Ground state of a quantum graph with one independent loop and five Dirichlet ends

The wires are AB, BC, CD, DF, DG, GH, AO, BO, CO, EO, GO of length 1; AE, DE of length 2. On each, the Hamiltonian is −d²/dx². At an end marked O, ψ = 0. At the vertices A to H, ψ is continuous and its outgoing slopes add up to zero. Bound the lowest level λ₁.

Bounds are rounded outwards (lower ones down, upper ones up), and the tabulated energies are rounded up. Gaps come from the printed bounds.

The total length is 15, and cutting DF or GH would isolate a part from O, so rearrangement onto an interval with one free end gives λ₁ ≥ π²/900 ≥ 0.0109.

The torsion function w solves −w″ = 1. Its vertex values, named after the vertices, obey Σ(own − neighbour's)/ℓ = Σℓ/2, summed over a vertex's wires, of lengths ℓ:

5A − 2B − E = 4
−2A + 6B − 2C = 3
−2B + 6C − 2D = 3
−2C + 7D − E − 2F − 2G = 5
−A − D + 4E = 5
−2D + 2F = 1
−2D + 6G − 2H = 3
−2G + 2H = 1

So (A, B, C, D, E, F, G, H) = (820, 775, 941, 1484, 1046, 1672, 1118, 1306)/376.

wire | ℓ | w, with x from the first end | maximum | ∫w | ∫w²
AB | 1 | 205/94 + 143x/376 − x²/2 | 2.253 at x = 143/376 | 2.204 | 4.86
AE | 2 | 205/94 + 489x/376 − x²/2 | 3.027 at x = 489/376 | 5.629 | 15.95
BC | 1 | 775/376 + 177x/188 − x²/2 | 2.504 at x = 177/188 | 2.365 | 5.61
CD | 1 | 941/376 + 731x/376 − x²/2 | 3.947 at D | 3.308 | 11.12
DE | 2 | 371/94 + 157x/376 − x²/2 | 4.034 at x = 157/376 | 7.395 | 27.62
DF | 1 | 371/94 + x − x²/2 | 209/47 at F | 4.280 | 18.34
DG | 1 | 371/94 − 89x/188 − x²/2 | 3.947 at D | 3.543 | 12.64
GH | 1 | 559/188 + x − x²/2 | 3.473 at H | 3.307 | 10.96
AO | 1 | 205/94 − 79x/47 − x²/2 | 2.181 at A | 1.174 | 1.78
BO | 1 | 775/376 − 587x/376 − x²/2 | 2.061 at B | 1.114 | 1.60
CO | 1 | 941/376 − 753x/376 − x²/2 | 2.503 at C | 1.335 | 2.30
EO | 1 | 523/188 − 429x/188 − x²/2 | 2.782 at E | 1.474 | 2.82
GO | 1 | 559/188 − 465x/188 − x²/2 | 2.973 at G | 1.570 | 3.20

For a positive function, the least value of −w″/w is a lower bound (Barta), so λ₁ ≥ 1/max w ≥ 0.2248. As a trial state, w gives λ₁ ≤ ∫w/∫w² ≈ 38.70/118.8, at most 0.3258.

Grounding one more vertex (ψ = 0 there) gives a lowest level of at most λ₂. The new torsion function peaks at 49/12 for A, 55/14 for B, 3.079 for C, 2.180 for D, 3.536 for E, 2.713 for F, 2.937 for G and 3.739 for H. With D grounded it has A = 27/16, B = 177/128, C = 123/128, E = 107/64, F = 1/2, G = 1, H = 3/2 and peaks on AE, so Barta gives λ₂ ≥ 0.458.

With more digits, the energy of w is 38.6995/118.793 ≈ 0.32577, and its variance is 15/118.793 − 0.32577² ≈ 0.02014. Temple's bound is 0.32577 − 0.02014/(0.458 − 0.32577), so λ₁ ≥ 0.1734, no better than Barta's 0.2248. Each further step solves −v″ = w and replaces w by v. The table gives its energy and variance, and Temple's bound both with λ₂ ≥ 0.458 and with λ₂ ≥ 0.719, which an exact count of levels proves.

step | upper | variance | lower, with 0.458 | with 0.719 | smaller gap/upper | time so far
1 | 0.3258 | 0.02014 | 0.1734 | 0.2745 | 16% | <1 ms
2 | 0.31595 | 0.00071 | 0.3109 | 0.3141 | 0.59% | 2 ms
3 | 0.31484 | 9.65×10⁻⁵ | 0.31416 | 0.31460 | 0.076% | 4 ms
4 | 0.3146661 | 1.6×10⁻⁵ | 0.314554 | 0.314626 | 0.013% | 6 ms